Barta and Temple with polynomials for a Coulomb-plus-quadratic potential in a disc

(a) A particle in the unit disc, with ψ = 0 on the boundary, has H = −∇² + V with V = −1/r − 2r² (ħ²/2m = 1). E₀ is its lowest energy with angular momentum ℓ = 1. Enclose E₀.
(b) As in (a), with V = −4/r − 2r².

Bounds are rounded outwards (lower ones down, upper ones up), the second level without V is rounded down, and energy variances are rounded up. Gaps and percentages come from the rounded numbers as printed.

(a) Writing ψ = re^(iθ)f(r) makes f a radial function in 4 dimensions, with ∇²f = f″ + 3f′/r and weight r³.

If f > 0 inside, Barta's inequality gives E₀ ≥ inf U, where U = Hf/f.

For f = (1 − r)(1 − r/2) = 1 − 3r/2 + r²/2, Hf = 7/(2r) − 5/2 − r/2 − 2r² + 3r³ − r⁴, and
  r(2 − r)(1 − r)(U − 59/6) = 7 − 74r/3 + 57r²/2 − 83r³/6 + 6r⁴ − 2r⁵ = (r − 2/3)²[(1 − r)[2(r − 1/3)² + 125/18] + 230/27] + 7/243 + 2r/81 ≥ 0
so E₀ ≥ 59/6 > 9.8333.

For f = (1 − r)(1 + r/3 − 2r²/3) = 1 − 2r/3 − r² + 2r³/3, Hf = 1/r + 26/3 − 9r − 8r²/3 + 4r³/3 + 2r⁴ − 4r⁵/3, and
  r(1 + r)(3 − 2r)(U − 57/5) = 3 − 26r/5 − 47r²/5 + 84r³/5 − 2r⁴ + 4r⁵ = (r − 1/2)²(671/240 + 89r/5 + 2r² + 4r³) + (245/48)(r − 47/70)² ≥ 0
so E₀ ≥ 57/5 = 11.4.

Without V the second level of this sector is j² > 49, with j the second zero of the Bessel function of order 1. As for hydrogen, −(1/20)∇² − 1/r ≥ −(1/3)²/(1/20) = −20/9, which leaves 19/20 of the kinetic energy. As
  V + 1/r + 2 = 2 − 2r² = 2(1 − r²) ≥ 0
H's second level is E₁ ≥ 931/20 − 20/9 − 2 > 42 = ρ. If E₁ ≥ ρ, then (H − E₀)(H − ρ) ≥ 0, so a state of mean energy η < ρ and variance σ² gives Temple's bounds η − σ²/(ρ − η) ≤ E₀ ≤ η.

For f = 1 − r/4 − 7r²/4 + r³, (H − 12)f = −1/(4r) + 9/4 − 41r/4 + 18r² − 23r³/2 + 7r⁴/2 − 2r⁵. Averaging over the normalized measure, ⟨rⁿ⟩ = 4/(n + 4). Then
  ‖f‖² = ⟨1 − r/2 − 55r²/16 + 23r³/8 + 41r⁴/16 − 7r⁵/2 + r⁶⟩ = 1 − 2/5 − 55/24 + 23/14 + 41/32 − 14/9 + 2/5 = 155/2016
  (f, (H − 12)f) = ⟨−1/(4r) + 37/16 − 83r/8 + 131r²/8 + 67r³/16 − 283r⁴/8 + 141r⁵/4 − 137r⁶/8 + 7r⁷ − 2r⁸⟩ = −1/3 + 37/16 − 83/10 + 131/12 + 67/28 − 283/16 + 47/3 − 137/20 + 28/11 − 2/3 = −31/9240
  ‖(H − 12)f‖² = ⟨1/(16r²) − 9/(8r) + 163/16 − 441r/8 + 3069r²/16 − 845r³/2 + 1153r⁴/2 − 1979r⁵/4 + 1197r⁶/4 − 305r⁷/2 + 233r⁸/4 − 14r⁹ + 4r¹⁰⟩ = 1/8 − 3/2 + 163/16 − 441/10 + 1023/8 − 1690/7 + 1153/4 − 1979/9 + 1197/10 − 610/11 + 233/12 − 56/13 + 8/7 = 12487/720720
so η = 12 + (−31/9240)/(155/2016) = 3288/275 and σ² = (12487/720720)/(155/2016) − (12/275)² < 0.224. Thus E₀ ≥ 3288/275 − 0.224/(42 − 3288/275) > 11.9489.

So 11.9489 ≤ E₀ ≤ 11.9564, a gap of 0.051% of the kinetic energy (14.7). Numerically (uncertified) E₀ ≈ 11.95256. On the same scale the lower bounds 9.8333, 11.4000 and 11.9489 miss it by 14%, 3.8% and 0.025%, and the upper by 0.026%.

(b) For f = (1 − r)(1 − 3r/5) = 1 − 8r/5 + 3r²/5, Hf = 4/(5r) + 8/5 − 12r/5 − 2r² + 16r³/5 − 6r⁴/5, and
  r(5 − 3r)(U − 51/10) = 4 − 27r/2 + 153r²/10 − 10r³ + 6r⁴ = (r − 1/2)²[6(r − 1/3)² + 1/48] + (729/80)(r − 35/54)² ≥ 0
so E₀ ≥ 51/10 = 5.1.

For f = (1 − r)(1 − r/2 − r²/16) = 1 − 3r/2 + 7r²/16 + r³/16, Hf = 1/(2r) + 5/2 − 43r/16 − 9r²/4 + 3r³ − 7r⁴/8 − r⁵/8, and
  r(1 − r)(16 − 8r − r²)(U − 532/103) = 8 − 4392r/103 + 8339r²/103 − 7432r³/103 + 4412r⁴/103 − 14r⁵ − 2r⁶ = (r − 1/2)²[(1 − r)[(r − 1/4)²(19 + 2r) + 49931/1648 + 33r/824] + 65/824] + (359/206)(r − 1/4)² ≥ 0
so E₀ ≥ 532/103 > 5.165.

As for hydrogen, −(1/5)∇² − 4/r ≥ −(4/3)²/(1/5) = −80/9, which leaves 4/5 of the kinetic energy. As
  V + 4/r + 2 = 2 − 2r² = 2(1 − r²) ≥ 0
H's second level is E₁ ≥ 196/5 − 80/9 − 2 > 28 = ρ.

For f = 1 − 13r/8 + 5r²/8, (H − 6)f = 7/(8r) − 9/2 + 29r/4 − 23r²/4 + 13r³/4 − 5r⁴/4. Averaging over the normalized measure, ⟨rⁿ⟩ = 4/(n + 4). Then
  ‖f‖² = ⟨1 − 13r/4 + 249r²/64 − 65r³/32 + 25r⁴/64⟩ = 1 − 13/5 + 83/32 − 65/56 + 25/128 = 127/4480
  (f, (H − 6)f) = ⟨7/(8r) − 379/64 + 967r/64 − 651r²/32 + 137r³/8 − 81r⁴/8 + 65r⁵/16 − 25r⁶/32⟩ = 7/6 − 379/64 + 967/80 − 217/16 + 137/14 − 81/16 + 65/36 − 5/16 = −281/20160
  ‖(H − 6)f‖² = ⟨49/(64r²) − 63/(8r) + 527/16 − 1205r/16 + 110r² − 1837r³/16 + 1463r⁴/16 − 111r⁵/2 + 399r⁶/16 − 65r⁷/8 + 25r⁸/16⟩ = 49/32 − 21/2 + 527/16 − 241/4 + 220/3 − 1837/28 + 1463/32 − 74/3 + 399/40 − 65/22 + 25/48 = 59/1540
so η = 6 + (−281/20160)/(127/4480) = 6296/1143 and σ² = (59/1540)/(127/4480) − (562/1143)² < 1.11. Thus E₀ ≥ 6296/1143 − 1.11/(28 − 6296/1143) > 5.458.

So 5.458 ≤ E₀ ≤ 5.509, a gap of 0.34% of the kinetic energy (15.0). Numerically (uncertified) E₀ ≈ 5.4874. On the same scale the lower bounds 5.100, 5.165 and 5.458 miss it by 2.6%, 2.1% and 0.20%, and the upper by 0.14%.